Casimir inequalities for the spin-3/2 Heisenberg chain of linked isosceles triangles

Each cell n ∈ ℤ has spins aₙ, bₙ and cₙ of length 3/2 (ħ = 1), and

H = Σₙ [2 (aₙ·bₙ + bₙ·cₙ) + 4 aₙ·cₙ − 3 cₙ·aₙ₊₁].

Bound the ground-state energy per cell, e, in exact rationals by adding angular momenta.

Bounds and percentage ranges are rounded outwards (lower ends down, upper ends up). The gap and percentages come from the printed bounds.

Averaged over n, let x = ⟨aₙ·bₙ + bₙ·cₙ⟩/2, y = ⟨aₙ·cₙ⟩ and z = ⟨cₙ·aₙ₊₁⟩, so that e = 4x + 4y − 3z. A block here is two groups of spins, with one coupling inside each and one between them. The pairs in a group of total length A add up to [A(A + 1) − Σs(s + 1)]/2, and groups of lengths A ≥ B have a scalar product in [−B(A + 1), AB]. A block's lowest level, averaged over its images under the lattice's symmetries, is a linear inequality on the means, and a linear program combines these.

Single bonds give x ≥ −15/4, y ≥ −15/4 and z ≤ 9/4, so e ≥ −15 − 15 − 27/4 = −147/4 = −36.75.

Blocks of three spins:
- (a₁ + b₁ + c₁)² ≥ 3/4 (spin ½ or more) puts its three pairs' sum at or above (3/4 − 3×15/4)/2, so 2x + y ≥ −21/4 (the last optimum had −45/4).
- With a₁ + c₁ of length 0, 1, 2 or 3, 2 b₁·(a₁ + c₁) + 5 a₁·c₁ is at least 0 − 75/4 = −75/4, −5 − 55/4 = −75/4, −9 − 15/4 = −51/4 or −12 + 45/4 = −3/4, so 4x + 5y ≥ −75/4 (was −135/4).
Then e = (2/3)(2x + y) + (2/3)(4x + 5y) − 3z ≥ −7/2 − 25/2 − 27/4 = −91/4 = −22.75. An optimal point is x = −5/4, y = −11/4, z = 9/4. Such blocks of four, five or six gain nothing in x, y and z alone.

All two-group blocks of up to six among seven consecutive spins (ordered a₁, b₁, c₁, a₂, …), with 12 unknowns, stay at −91/4.

From above, take products of blocks in which two groups at full length are coupled to their least total spin. The projection theorem gives the moments, and a bond between blocks has their product. Periods of 1, 2 and 3 cells were searched.
- Single spins, repeated every two cells: point a₁, b₂, c₂ up and b₁, c₁, a₂ down. Then x = (−2×9/4 + 2×9/4)/4 = 0, y = −9/4 and z = 9/4, so e ≤ −63/4 = −15.75.
- Pairs: nothing lower was found.
- Up to five spins, repeated every two cells: couple a₁ + b₂ + c₂ (spin 9/2) with c₁ + a₂ (spin 3) to total spin 3/2, pointing up, so that, for example, ⟨a₁·c₁⟩ = −11/4, ⟨aᶻ₁⟩ = 11/10 and ⟨cᶻ₁⟩ = −9/10; point b₁ down. Then x = (−33/20 − 11/4 + 27/20 + 9/4)/4 = −1/5, y = −11/4 and z = (9/4 + 121/100)/2 = 173/100, so e ≤ −1699/100 = −16.99.

Numerically, locally translation-invariant density matrices on 6 spins certify e ≥ −20.802 (0.7 s for the best cluster tried), and a matrix-product state of bond dimension 32 certifies e ≤ −20.147 (4 s). The gap between the rational bounds −91/4 and −1699/100 is 5.76, about 29% of |e| ≈ 20.147. By the numerical bounds, the rational lower bound's own error is 33 to 46% of that gap.

The matrix-product state has x = −0.918, y = −2.665 and z = 1.938 (uncertified). Its excess over −91/4, which includes its own error, is the sum of each inequality's slack times its multiplier:

inequality | slack | multiplier | product
2x + y ≥ −21/4 | 0.749 | 2/3 | 0.499
4x + 5y ≥ −75/4 | 1.753 | 2/3 | 1.169
z ≤ 9/4 | 0.312 | 3 | 0.936

These products, from the rounded means, add up to 2.604.